Magnetization curves of an Ising model on the spinel cation lattice, with J₁, J₂, J₃ and J₄

The infinite spinel cation lattice has sites (1,1,−3), (3,−1,−1) of type A and (0,0,0), (2,2,0), (2,0,2), (0,2,2) of type B, repeated with periods (4,4,0), (4,0,4) and (0,4,4), with metric R² = x² + y² + z². Each site has a spin σ = ±1, and H = Σ J σᵢσⱼ, counting each pair once, with couplings labelled by symmetry class.

class | R² | example | pairs per site
1 | 8 | (0,0,0) to (2,2,0), B–B | 2
2 | 11 | (−3,1,1) to (0,0,0), A–B | 4
3 | 12 | (−1,3,−1) to (−3,1,1), A–A | 2/3
4 | 24 | (0,0,0) to (4,−2,2), B–B | 4

Bound the least energy per site E₀ at each magnetization M from 0 to 1, for (J₁, J₂, J₃, J₄) = (−5, 2, 4, 1), (10, 1, 6, −6), (8, 3, 1, 2), (12, −5, 6, 2) and (20, 6, 11, 3).

With spatial averages M = ⟨σ⟩ and C = ⟨σᵢσⱼ⟩, the energy per site is E = 2J₁C₁ + 4J₂C₂ + (2/3)J₃C₃ + 4J₄C₄. An inequality that holds in every state of a small cluster can be averaged over all the cluster's symmetry images. That makes it a linear constraint on these moments in any configuration, periodic or not. Below, a, b, c, … are the values on a cluster's sites, in order, and brackets give the classes of their pairs. Coexisting domains of two structures attain the chord between their points (M, E). Kanamori's method proves a chord to be E₀ by writing E minus the chord as a sum of nonnegative terms. Overall M = (M_A + 2M_B)/3.

For (−5, 2, 4, 1), E = −10C₁ + 8C₂ + (8/3)C₃ + 4C₄. A search of periodic cells suggests these structures, with moments (M_A, M_B, C₁, C₂, C₃, C₄):
I: σ = +1 on type A and σ = −1 on type B; (1, −1, 1, −1, 1, 1); M = −1/3, E = −34/3
II: σ = −1 on type A and σ = +1 on type B; (−1, 1, 1, −1, 1, 1); M = 1/3, E = −34/3
III: σ = −1 only where x ≡ 1 mod 4 (6-site cell); (0, 1, 1, 0, −1, 1); M = 2/3, E = −26/3
IV: σ = +1 everywhere; (1, 1, 1, 1, 1, 1); M = 1, E = 14/3

On the triangle a (−2,−2,0), b (0,0,0), c (2,0,2) [types BBB; ab, bc in class 1; ac in 4], ⟨(a−b+c)²⟩ = 3 − 4C₁ + 2C₄ ≥ 1, as the sum is odd, so L₁ = 1 − 2C₁ + C₄ ≥ 0.
On the triangle a (−1,3,−1), b (0,0,0), c (−3,1,1) [types ABA; ab, bc in 2; ac in 3], (a+b+c)² ≥ 1 gives L₂ = 1 + 2C₂ + C₃ ≥ 0.
Chord I–II is exact, as E + 34/3 = 4L₁ + (8/3)L₂ + 2(1 − C₁) + (8/3)(1 + C₂) ≥ 0.
On (0,0,0), (−3,1,1) [types BA; in class 2], L₃ = ⟨(1−a)(1−b)⟩ = 1 − M_A − M_B + C₂ ≥ 0.
Chord II–III is exact, as E − (8M − 14) = 4L₁ + (8/3)L₂ + (8/3)L₃ + (8/3)(1 − M_B) + 2(1 − C₁) ≥ 0.
On (−1,3,−1), (−3,1,1) [types AA; in class 3], L₄ = ⟨(1−a)(1−b)⟩ = 1 − 2M_A + C₃ ≥ 0.
Chord III–IV is exact, as E − (40M − 106/3) = 4L₁ + 8L₃ + (8/3)L₄ + (56/3)(1 − M_B) + 2(1 − C₁) ≥ 0.

So in a field, with energy E − hM, M = 1/3 for 0 < h < 8, M = 2/3 for 8 < h < 40 and M = 1 for h > 40. A linear program at fixed M also bounds E₀, starting from the range that the one-site moments leave each term alone (Fréchet's inequalities). The table gives its bound at the M of II and III as larger clusters are admitted, and the worst gap there, relative to the 320/27 by which II beats a random arrangement with the same M, which has E = 14/27.

M | 1/3 | 2/3 | gap
each term alone (Fréchet) | −50/3 | −26/3 | 45%
plus L on ≤ 3 sites | −34/3 | −26/3 | 0

For (10, 1, 6, −6), E = 20C₁ + 4C₂ + 4C₃ − 24C₄. The candidates are:
V: σ = −1 only where 2x + y ≡ 0, 1, 2, 5 mod 8 (12-site cell); (0, 0, −1/3, 0, −1, 1/3); M = 0, E = −56/3
VI: σ = −1 only at (4,2,−2), (3,−1,−1), (−1,3,−1), (0,0,0), (−2,4,2), (−1,−1,3), (3,3,3), (2,−2,4), with periods (8,0,0), (0,8,0), (0,0,8) (24-site cell); (0, 1/2, 0, 0, −1, 1/2); M = 1/3, E = −16
III: M = 2/3, E = −8
IV: M = 1, E = 4

On (0,0,0), (2,2,0), (4,−2,2) [types BBB; ab in 1; ac, bc in 4], (a+b−c)² ≥ 1 gives L₅ = 1 + C₁ − 2C₄ ≥ 0.
On the regular tetrahedron a (0,0,0), b (2,2,0), c (2,0,2), d (0,2,2) [types BBBB; all pairs in class 1], ⟨(a+b+c+d−1)²⟩ = 5 − 8M_B + 12C₁ ≥ 1, so L₆ = 1 − 2M_B + 3C₁ ≥ 0.
Chord V–VI is exact, as E − (8M − 56/3) = 2L₂ + (4/3)L₄ + 12L₅ + (8/3)L₆ + (2/3)(1 + C₃) ≥ 0.
On (0,0,0), (2,2,0) [types BB; in class 1], L₇ = ⟨(1−a)(1−b)⟩ = 1 − 2M_B + C₁ ≥ 0.
On the tetrahedron a (3,−1,−1), b (0,0,0), c (1,−3,1), d (2,0,2) [types ABAB; bd in 1; ab, ad, bc, cd in 2; ac in 3], ⟨(a+b+c+d−1)²⟩ = 5 − 4M_A − 4M_B + 2C₁ + 8C₂ + 2C₃ ≥ 1, so L₈ = 2 − 2M_A − 2M_B + C₁ + 4C₂ + C₃ ≥ 0.
Chord VI–III is exact, as E − (24M − 24) = 3L₄ + 12L₅ + 7L₇ + L₈ ≥ 0.
Chord III–IV is exact, as E − (36M − 32) = 4L₃ + 4L₄ + 12L₅ + 8L₇ + 4(1 − M_B) ≥ 0.
So M = 0 for 0 < h < 8, M = 1/3 for 8 < h < 24, M = 2/3 for 24 < h < 36 and M = 1 for h > 36. At M = 0 the linear program's bound, with Fréchet's inequalities always kept, drops from −56/3 to −58/3 without L₂, −176/5 without L₅ and −24 without L₆. No other single L matters there.

For (8, 3, 1, 2), E = 16C₁ + 12C₂ + (2/3)C₃ + 8C₄. The candidates are:
VII: σ = −1 only where y ≡ 1, 2 mod 4 (6-site cell); (0, 0, −1/3, 0, −1, −1/3); M = 0, E = −26/3
VIII: σ = −1 only where z ≡ 0 mod 4 (6-site cell); (1, 0, −1/3, 0, 1, −1/3); M = 1/3, E = −22/3
IX: σ = −1 only where x − y − z ≡ 4 mod 8 (6-site cell); (1, 1/2, 0, 1/2, 1, 0); M = 2/3, E = 20/3
IV: M = 1, E = 110/3

On (−4,2,−2), (0,0,0), (−2,4,2) [types BBB; all pairs in class 4], (a+b+c)² ≥ 1 gives L₉ = 1 + 3C₄ ≥ 0.
On a (0,−2,−2), b (3,−1,−1), c (0,0,0), d (2,2,0), e (2,0,2) [types BABBB; ac, cd, ce, de in 1; ab, bc, bd, be in 2; ad, ae in 4], ⟨(a+b+c+d+e)²⟩ = 5 + 8C₁ + 8C₂ + 4C₄ ≥ 1, so L₁₀ = 1 + 2C₁ + 2C₂ + C₄ ≥ 0.
Chord VII–VIII is exact, as E − (4M − 26/3) = (2/3)L₄ + (4/3)L₆ + (2/3)L₉ + 6L₁₀ ≥ 0.
On the tetrahedron a (−2,−2,0), b (0,0,0), c (2,0,2), d (0,2,2) [types BBBB; ab, bc, bd, cd in 1; ac, ad in 4], ⟨(a+b+c+d−1)²⟩ = 5 − 8M_B + 8C₁ + 4C₄ ≥ 1, so L₁₁ = 1 − 2M_B + 2C₁ + C₄ ≥ 0.
Chord VIII–IX is exact, as E − (42M − 64/3) = 12L₃ + (2/3)L₄ + 8L₁₁ + (2/3)(1 − M_A) ≥ 0.
On (0,0,0), (4,−2,2) [types BB; in class 4], L₁₂ = ⟨(1−a)(1−b)⟩ = 1 − 2M_B + C₄ ≥ 0.
Chord IX–IV is exact, as E − (90M − 160/3) = 12L₃ + (2/3)L₄ + 16L₇ + 8L₁₂ + (50/3)(1 − M_A) ≥ 0.
So M = 0 for 0 < h < 4, M = 1/3 for 4 < h < 42, M = 2/3 for 42 < h < 90 and M = 1 for h > 90.

For (12, −5, 6, 2), E = 24C₁ − 20C₂ + 4C₃ + 8C₄. The candidates are:
VII: M = 0, E = −44/3
IX: M = 2/3, E = −6
IV: M = 1, E = 16

On the sites of L₁₀, ⟨(a−b+c+d+e)²⟩ = 5 + 8C₁ − 8C₂ + 4C₄ ≥ 1, so L₁₃ = 1 + 2C₁ − 2C₂ + C₄ ≥ 0.
On a (−2,−2,0), b (0,0,0), c (−3,1,1), d (0,2,2), e (−1,−1,3) [types BBABA; ab, bd in 1; ac, ae, bc, be, cd, de in 2; ce in 3; ad in 4], ⟨(a+b−c+d−e)²⟩ = 5 + 4C₁ − 12C₂ + 2C₃ + 2C₄ ≥ 1, so L₁₄ = 2 + 2C₁ − 6C₂ + C₃ + C₄ ≥ 0.
Chord VII–IX is exact, as E − (13M − 44/3) = (13/6)L₄ + (8/3)L₆ + (5/3)L₁₁ + (9/2)L₁₃ + (11/6)L₁₄ ≥ 0.
Chord IX–IV is exact, as E − (66M − 50) = (2/3)L₄ + (52/3)L₇ + (14/3)L₁₂ + (10/3)L₁₄ + (62/3)(1 − M_A) ≥ 0.
So M = 0 for 0 < h < 13, M = 2/3 for 13 < h < 66 and M = 1 for h > 66. At M = 0 the linear program's bound drops from −44/3 to −84/5 without L₆, −50/3 without L₁₃ and −16 without L₁₄. No other single L matters there.

For (20, 6, 11, 3), E = 40C₁ + 24C₂ + (22/3)C₃ + 12C₄. The candidates are:
VII: M = 0, E = −74/3
X: σ = −1 only at (−1,3,−9), (0,0,−8), (2,2,−8), (−2,2,−4), (0,4,−4), (1,1,−3), (0,0,0), (1,5,1), (2,0,2), (1,1,5), (0,−2,6), (−2,0,6), (2,0,10), (0,2,10), (3,3,11), (−2,0,14), (−1,3,15), (2,2,16), with periods (4,4,0), (4,−4,0), (4,0,28) (42-site cell); (1/7, 1/7, −5/21, −1/21, −5/7, −5/21); M = 1/7, E = −394/21
XI: σ = −1 only at (2,0,−6), (0,0,0), (2,10,0), (1,5,1), (−6,0,2), (2,0,2), (−1,−1,3), with periods (4,0,4), (0,4,4), (8,8,−8) (18-site cell); (1/3, 1/6, −2/9, −1/18, −1/3, −2/9); M = 2/9, E = −46/3
VIII: M = 1/3, E = −10
IX: M = 2/3, E = 58/3
IV: M = 1, E = 250/3

On a (−2,0,−2), b (−1,3,−1), c (0,0,0), d (2,2,0), e (−3,1,1), f (0,2,2) [types BABBAB], add these lines, whose means follow the arrows:
  −(b + e) → −2M_A
  −(a + c + d + f) → −4M_B
  ac + cd + cf + df → 4C₁
  ab + ae + bc + bf + ce + ef → 6C₂
  2be → 2C₃
  ad + af → 2C₄
Over 2⁶ states the least sum is −4, so L₁₅ = 2 − M_A − 2M_B + 2C₁ + 3C₂ + C₃ + C₄ ≥ 0.
On a (−2,0,−2), b (−1,3,−1), c (−2,−2,0), d (0,0,0), e (2,2,0), f (−3,1,1), g (2,0,2), k (0,2,2), l (−1,−1,3) [types BABBBABBA], add:
  −(b + l) − 2f → −4M_A
  −(a + c + e + g) − 2(d + k) → −8M_B
  3dk + 2(de + dg + ek + gk) + ad + cd + eg → 14C₁
  ab + af + bd + be + bk + cf + cl + df + dl + fk + gl + kl → 12C₂
  bf + fl → 2C₃
  ae + ak + cg + ck → 4C₄
Over 2⁹ states the least sum is −8, so L₁₆ = 4 − 2M_A − 4M_B + 7C₁ + 6C₂ + C₃ + 2C₄ ≥ 0.
Chord VII–X is exact, as E − ((124/3)M − 74/3) = (26/9)L₄ + (16/9)L₆ + 4L₁₁ + (8/9)L₁₅ + (32/9)L₁₆ ≥ 0.
On the sites of L₁₆, add:
  −(b + l) − 2f → −4M_A
  −(a + c + e + g) − 2(d + k) → −8M_B
  2dk + ad + cd + de + dg + eg + ek + gk → 9C₁
  2(df + fk) + ab + af + bd + be + bk + cf + cl + dl + gl + kl → 14C₂
  bf + fl → 2C₃
  ae + ak + cg + ck → 4C₄
Over 2⁹ states the least sum is −7, so L₁₇ = 7 − 4M_A − 8M_B + 9C₁ + 14C₂ + 2C₃ + 4C₄ ≥ 0.
On a (1,1,−3), b (0,−2,−2), c (−2,0,−2), d (3,−1,−1), e (−1,3,−1), f (−2,−2,0), g (0,0,0), k (2,2,0), l (1,−3,1), m (−3,1,1), o (2,0,2), p (0,2,2), r (−1,−1,3) [types ABBAABBBAABBA], add:
  −6(a + d + e + l + m + r) → −36M_A
  −7(b + c + f + k + o + p) − 10g → −52M_B
  5(bg + cg + fg + gk + go + gp) + 3(bc + bf + cf + ko + kp + op) → 48C₁
  6(ak + bd + ce + fr + lo + mp) + 4(ab + ac + ag + bl + cm + dg + dk + do + eg + ek + ep + fl + fm + gl + gm + gr + or + pr) → 108C₂
  4(ad + ae + dl + em + lr + mr) → 24C₃
  4(bk + bo + ck + cp + fo + fp) → 24C₄
Over 2¹³ states the least sum is −52, so L₁₈ = 13 − 9M_A − 13M_B + 12C₁ + 27C₂ + 6C₃ + 6C₄ ≥ 0.
Chord X–XI is not proved: E − ((216/5)M − 674/27) = (446/135)L₄ + (106/45)L₆ + (604/135)L₁₁ + (388/135)L₁₆ + (14/45)L₁₇ + (4/45)L₁₈ ≥ 0 falls 4/135 short, at moments (2/9, 1/6, −2/9, −1/18, −5/9, −2/9) for which no structure was found.
On the sites of L₁₆, add:
  −2(b + f + l) → −6M_A
  −(e + g) − 2(a + c + d + k) → −10M_B
  ad + cd + de + dg + dk + eg + ek + gk → 8C₁
  2(ab + cl) + af + bd + be + bk + cf + df + dl + fk + gl + kl → 14C₂
  bf + fl → 2C₃
  ae + ak + cg + ck → 4C₄
Over 2⁹ states the least sum is −8, so L₁₉ = 4 − 3M_A − 5M_B + 4C₁ + 7C₂ + C₃ + 2C₄ ≥ 0.
Chord XI–VIII is not proved: E − (48M − 706/27) = (98/27)L₄ + (10/3)L₆ + (124/27)L₁₁ + (52/27)L₁₆ + (2/9)L₁₇ + (4/3)L₁₉ ≥ 0 falls 4/27 short, at moments (4/9, 1/6, −2/9, −1/18, −1/9, −2/9) for which no structure was found.
On the sites of L₁₀, ⟨(a+b+c+d+e−2)²⟩ = 9 − 4M_A − 16M_B + 8C₁ + 8C₂ + 4C₄ ≥ 1, so L₂₀ = 2 − M_A − 4M_B + 2C₁ + 2C₂ + C₄ ≥ 0.
Chord VIII–IX is exact, as E − (88M − 118/3) = (26/3)L₄ + (16/3)L₆ + 12L₂₀ + (4/3)(1 − C₃) ≥ 0.
Chord IX–IV is exact, as E − (192M − 326/3) = 24L₃ + (22/3)L₄ + 40L₇ + 12L₁₂ + (76/3)(1 − M_A) ≥ 0.
So M = 0 for 0 < h < 124/3, M = 2/3 for 88 < h < 192 and M = 1 for h > 192. This leaves out the structures next to an unproved chord.

The searches whose results were kept took 1 s.